Ground state of a quantum graph with one independent loop and six Dirichlet ends

The wires are AB, AC, BD, BE, DF, FG, FH, GK, HI, HJ, JK, AO, DO, FO, GO, JO, KO of length 1. On each, the Hamiltonian is −d²/dx². At an end marked O, ψ = 0. At the vertices A to K, ψ is continuous and its outgoing slopes add up to zero. Bound the lowest level λ₁.

Bounds are rounded outwards (lower ones down, upper ones up), and the tabulated energies are rounded up. Gaps come from the printed bounds.

The total length is 17, and cutting AC, BE or HI would isolate a part from O, so rearrangement onto an interval with one free end gives λ₁ ≥ π²/1156 ≥ 0.00853.

The torsion function w solves −w″ = 1. Its vertex values, named after the vertices, obey Σ(own − neighbour's)/ℓ = Σℓ/2, summed over a vertex's wires, of lengths ℓ:

6A − 2B − 2C = 3
−2A + 6B − 2D − 2E = 3
−2A + 2C = 1
−2B + 6D − 2F = 3
−2B + 2E = 1
−D + 4F − G − H = 2
−2F + 6G − 2K = 3
−2F + 6H − 2I − 2J = 3
−2H + 2I = 1
−2H + 6J − 2K = 3
−2G − 2J + 6K = 3

So (A, B, C, D, E, F, G, H, I, J, K) = (1706, 2216, 2005, 1530, 2515, 1477, 1171, 2011, 2310, 1349, 1139)/598.

wire | ℓ | w, with x from the first end | maximum | ∫w | ∫w²
AB | 1 | 853/299 + 809x/598 − x²/2 | 3.706 at B | 3.363 | 11.37
AC | 1 | 853/299 + x − x²/2 | 3.353 at C | 3.186 | 10.17
BD | 1 | 1108/299 − 387x/598 − x²/2 | 3.706 at B | 3.215 | 10.45
BE | 1 | 1108/299 + x − x²/2 | 4.206 at E | 4.039 | 16.34
DF | 1 | 765/299 + 123x/299 − x²/2 | 2.643 at x = 123/299 | 2.598 | 6.75
FG | 1 | 1477/598 − 7x/598 − x²/2 | 2.470 at F | 2.297 | 5.30
FH | 1 | 1477/598 + 833x/598 − x²/2 | 3.363 at H | 3.000 | 9.07
GK | 1 | 1171/598 + 267x/598 − x²/2 | 2.058 at x = 267/598 | 2.015 | 4.06
HI | 1 | 2011/598 + x − x²/2 | 3.863 at I | 3.696 | 13.68
HJ | 1 | 2011/598 − 363x/598 − x²/2 | 3.363 at H | 2.893 | 8.47
JK | 1 | 1349/598 + 89x/598 − x²/2 | 2.267 at x = 89/598 | 2.164 | 4.69
AO | 1 | 853/299 − 1407x/598 − x²/2 | 2.853 at A | 1.510 | 2.96
DO | 1 | 765/299 − 1231x/598 − x²/2 | 2.559 at D | 1.363 | 2.40
FO | 1 | 1477/598 − 589x/299 − x²/2 | 2.470 at F | 1.318 | 2.25
GO | 1 | 1171/598 − 436x/299 − x²/2 | 1.958 at G | 1.062 | 1.45
JO | 1 | 1349/598 − 525x/299 − x²/2 | 2.256 at J | 1.211 | 1.89
KO | 1 | 1139/598 − 420x/299 − x²/2 | 1.905 at K | 1.036 | 1.38

For a positive function, the least value of −w″/w is a lower bound (Barta), so λ₁ ≥ 1/max w ≥ 0.2377. As a trial state, w gives λ₁ ≤ ∫w/∫w² ≈ 39.97/112.7, at most 0.3547.

A bound on λ₂ comes from the trace of the Green function. Between vertices it is the inverse R of the conductance matrix, and 598R has the lower triangle

A: 432
B: 266 532
C: 432 266 1030
D: 100 200 100 300
E: 266 532 266 200 1130
F: 34 68 34 102 68 238
G: 14 28 14 42 28 98 269
H: 22 44 22 66 44 154 81 469
I: 22 44 22 66 44 154 81 469 1067
J: 10 20 10 30 20 70 64 186 186 302
K: 8 16 8 24 16 56 111 89 89 122 277

Setting ψ = 0 at all vertices lowers no level, and reduces Σ1/λₙ by T = Σℓ(Rᵤᵤ + Rᵤᵥ + Rᵥᵥ)/3 = (1230 + 1894 + 1032 + 2194 + 640 + 605 + 861 + 657 + 2005 + 957 + 701 + 432 + 300 + 238 + 269 + 302 + 277)/1794 = 7297/897. It leaves the lowest levels π² and π². So 1/λ₁ ≤ T + 1/π², or λ₁ ≥ 0.1214, and 1/λ₂ ≤ T + 2/π² − 1/0.3547, or λ₂ ≥ 0.181. That fails to clear 0.3547.

Grounding one more vertex (ψ = 0 there) gives a lowest level of at most λ₂. The new torsion function peaks at 3.718 for A, 3.556 for B, 3.791 for C, 33/10 for D, 3.699 for E, 7/2 for F, 4.002 for G, 3.890 for H, 4.046 for I, 4.056 for J and 4.096 for K. With D grounded it has A = 2, B = 2, C = 5/2, E = 5/2, F = 8/5, G = 8/5, H = 14/5, I = 33/10, J = 2, K = 17/10 and peaks at I, so Barta gives λ₂ ≥ 0.303.

With more digits, the energy of w is 39.96516/112.6836 ≈ 0.354667, and its variance is 17/112.6836 − 0.354667² ≈ 0.025076. Temple's inequality needs λ₂ above that energy, so 0.303 is of no use with w. Each further step solves −v″ = w and replaces w by v. The table gives its energy and variance, and Temple's bound both with λ₂ ≥ 0.303 and with λ₂ ≥ 0.466, which an exact count of levels proves.

step | upper | variance | lower, with 0.303 | with 0.466 | smaller gap/upper | time so far
1 | 0.35467 | 0.025076 | no bound | 0.1294 | 64% | <1 ms
2 | 0.3415 | 0.001222 | no bound | 0.3316 | 2.9% | 3 ms
3 | 0.33842 | 0.00039 | no bound | 0.3353 | 0.92% | 5 ms
4 | 0.33706 | 0.00019 | no bound | 0.3355 | 0.46% | 8 ms

With the bound on λ₂ at 1.38 times the last energy, this converges slowly. On a wire of length ℓ, a solution of energy k² is fixed by its end values, which allows an exact count. The number of levels below k² is Σ⌊kℓ/π⌋ plus the number of negative Gaussian pivots of the vertex matrix with diagonal Σ cot kℓ and off-diagonals −1/sin kℓ.

Here every kℓ is below π, so only the pivots count.

k | pivots, A to K | count
0.5793 | 4.59, 3.86, 0.664, 3.54, 0.178, 3.54, 3.64, 3.40, 0.547, 1.85, 0.0060 | 0
0.5794 | 4.58, 3.86, 0.664, 3.54, 0.177, 3.54, 3.64, 3.40, 0.546, 1.84, −0.017 | 1

The count alone gives 0.33558 ≤ λ₁ ≤ 0.33571.